Lehmann's bounds on three ¹A₁ levels of He₂H₃⁵⁺ (centred square, R = 1.5 bohr)

Two electrons move in the continuum around fixed nuclei: He(1), He(2), H(2) and H(3) go round a square, at a distance R from H(1) at its centre, where R = 1.5. In atomic units Ĥ = h₁ + h₂ + 1/r₁₂, with h = −∇²/2 − 1/r_H(1) − 2/r_He(1) − 2/r_He(2) − 1/r_H(2) − 1/r_H(3). Energies omit the nuclear repulsion, 2·1/1.5 + 2·2/1.5 + 1/2.1213 + 2·2/2.1213 + 4/2.1213 + 2·2/3 ≈ 9.576. The point group is C2v, with H(1) at (0, 0, 0.30), He(1) at (0, 1.06, −0.76) and H(2) at (0, −1.06, 1.36) and the others placed by symmetry. In the sector ¹A₁ (totally symmetric), the levels are E₀ ≤ E₁ ≤ …, with each multiplet counted once. Enclose the lowest few together.

Energy bounds are rounded outwards (lower ones and ρ down, upper ones up), and certified gaps are rounded up. Heights above E₀ and their percentages come from the printed bounds.

The states of h below −1.13 are counted by the eigenvalues above 1 of its Birman–Schwinger kernel. Expanding that in 1925 Sturmians, with a bound on the rest, shows that eigenvalue number 29 is at most 0.984, so there are only 28: 12×a₁ + 7×b₂ + 6×b₁ + 3×a₂. Gaussian orbitals |i⟩ approximate those, and 4×a₁ + 3×b₂ + a₂ + b₁ more allow for correlation. Bounds on their residuals prove h ≥ Σ eᵢ|i⟩⟨i| − 1.13(1 − P), where P projects on all 37. These are the main ones used below, with their radius about the centre of charge, their mean inverse distance from each kind of centre (which shows where they sit) and their e:

orbital | √⟨r²⟩ | ⟨1/r_H(1)⟩ | ⟨1/r_He(1)⟩ | ⟨1/r_H(2)⟩ | e
1a₁ | 1.25 | 0.98 | 1.09 | 0.48 | −4.790
1b₂ | 1.47 | 0.69 | 1.31 | 0.43 | −4.259
2a₁ | 1.45 | 1.11 | 0.73 | 0.71 | −3.650
2b₂ | 1.89 | 0.67 | 0.53 | 0.87 | −2.821
3a₁ | 1.9 | 0.88 | 0.62 | 0.65 | −2.738
4a₁ | 2.1 | 0.55 | 0.62 | 0.45 | −2.389

Without repulsion a configuration has its bare energy, the sum of its e. A state with an electron outside P is only known to lie above −4.790 − 1.13 = −5.920, a ceiling on every bound from these orbitals. Bazley's projection restores part of the repulsion: by Cauchy–Schwarz, 1/r₁₂ is at least the operator that is (Q r₁₂ Q)⁻¹ on a set Q of configurations and 0 elsewhere, so that replacement lowers every level.

Alone in Q, a configuration is lifted by 1/⟨r₁₂⟩, which is less than its true ⟨1/r₁₂⟩, while the others stay at their bare energies. The lowest few are:

sector | configuration | bare | ⟨r₁₂⟩ | bare + 1/⟨r₁₂⟩ | ⟨1/r₁₂⟩
¹A₁ | (1a₁)² | −4.790 − 4.790 = −9.580 | 1.505 | −8.92 | 0.882
¹A₁ | (1b₂)² | −4.259 − 4.259 = −8.518 | 1.668 | −7.92 | 0.916
¹A₁ | 1a₁ 2a₁ | −4.790 − 3.650 = −8.440 | 1.644 | −7.83 | 0.832
¹A₁ | 1a₁ 3a₁ | −4.790 − 2.738 = −7.528 | 2.064 | −7.04 | 0.719
¹A₁ | (2a₁)² | −3.650 − 3.650 = −7.300 | 1.808 | −6.75 | 0.756
¹A₁ | 1a₁ 4a₁ | −4.790 − 2.389 = −7.179 | 2.091 | −6.70 | 0.637
¹A₁ | 1b₂ 2b₂ | −4.259 − 2.821 = −7.080 | 2.367 | −6.66 | 0.554

That projection supplies a ρ ≤ Eₙ. Take the lowest n Ritz functions ψ of K correlated Gaussians, with upper bounds λ and residuals r = (Ĥ − λ)ψ. If their matrix of (Ĥ − x)(Ĥ − ρ) has k negative eigenvalues, then at least k levels lie between x and ρ, so Eₙ₋ₖ > x. That is Lehmann's bound. Even with half its kinetic energy, h is certified to stay above −7.6. So with T the electrons' kinetic energy and any s > 0, Ĥ + c ≥ (T + s)/2 for c = 15.2 + s/2. Dividing the product by Ĥ + c gives a weighted bound, in which (ρ + c)μ takes the place of ‖r‖² when x is near λ, for a certified μ ≥ 2⟨r|(T + s)⁻¹|r⟩. For comparison, "one by one" estimates the gap from applying that to single functions from the top down, each taking as its ρ the better of the result for the level above and Bazley's bound on it.

¹A₁ has 16·17/2 (a₁⊗a₁) + 10·11/2 (b₂⊗b₂) + 7·8/2 (b₁⊗b₁) + 4·5/2 (a₂⊗a₂) = 229 configurations. With Q made from the lowest orbitals:

orbitals | size of Q | E₀ ≥ | E₁ ≥ | E₂ ≥ | E₃ ≥
1 | 1 | −8.916 | −8.518 | −8.440 | −7.528
2 | 2 | −8.895 | −8.440 | −7.829 | −7.528
3 | 4 | −8.887 | −7.924 | −7.680 | −7.528
4 | 6 | −8.886 | −7.921 | −7.665 | −7.528
6 | 10 | −8.869 | −7.913 | −7.656 | −7.179
9 | 20 | −8.863 | −7.903 | −7.645 | −6.962
13 | 35 | −8.859 | −7.893 | −7.631 | −6.956
28 | 133 | −8.853 | −7.885 | −7.617 | −6.930
32 | 177 | −8.849 | −7.881 | −7.600 | −6.919
37 | 229 | −8.841 | −7.873 | −7.578 | −6.911

Take n = 3, ρ = −6.911, s = 5 and c = 17.7. In brackets is each Ritz value's gap to its weighted lower bound, with both rounded outwards:

K | λ₀ | λ₁ | λ₂ | seconds
6 | −8.687 (1.889) | −7.691 (2.251) | −7.354 (2.283) | 0.5
12 | −8.772 (0.379) | −7.788 (1.138) | −7.440 (1.252) | 1
24 | −8.799 (0.120) | −7.823 (0.446) | −7.484 (0.547) | 2.2
48 | −8.806 (0.035) | −7.841 (0.105) | −7.501 (0.176) | 5.4
96 | −8.8091 (0.0061) | −7.844 (0.021) | −7.505 (0.037) | 19
192 | −8.80957 (0.00095) | −7.8455 (0.0029) | −7.5062 (0.0052) | 72

At K = 192, the certified gaps compare with the estimates from the matrix's diagonal alone:

level | ‖r‖²/(ρ − λ) | unweighted gap | μ(ρ + c)/(ρ − λ) | weighted gap | one by one
E₀ | 0.347/1.89857 ≈ 0.18 | 0.19 | 0.000165·10.789/1.89857 ≈ 0.00094 | 0.00095 | 0.0017
E₁ | 0.440/0.9345 ≈ 0.47 | 0.49 | 0.000238·10.789/0.9345 ≈ 0.0027 | 0.0029 | 0.0073
E₂ | 0.410/0.5952 ≈ 0.69 | 0.68 | 0.000279·10.789/0.5952 ≈ 0.0051 | 0.0052 | 0.0051

level | leading configurations (uncertified) | best enclosure | height above E₀
E₀ | (1a₁)² 93%, (1b₂)² 5% | [−8.81052, −8.80957] | —
E₁ | 1a₁ 2a₁ 57%, (1b₂)² 37% | [−7.8484, −7.8455] | [0.96117, 0.96502] (±0.20%)
E₂ | (1b₂)² 50%, 1a₁ 2a₁ 34% | [−7.5114, −7.5062] | [1.29817, 1.30432] (±0.24%)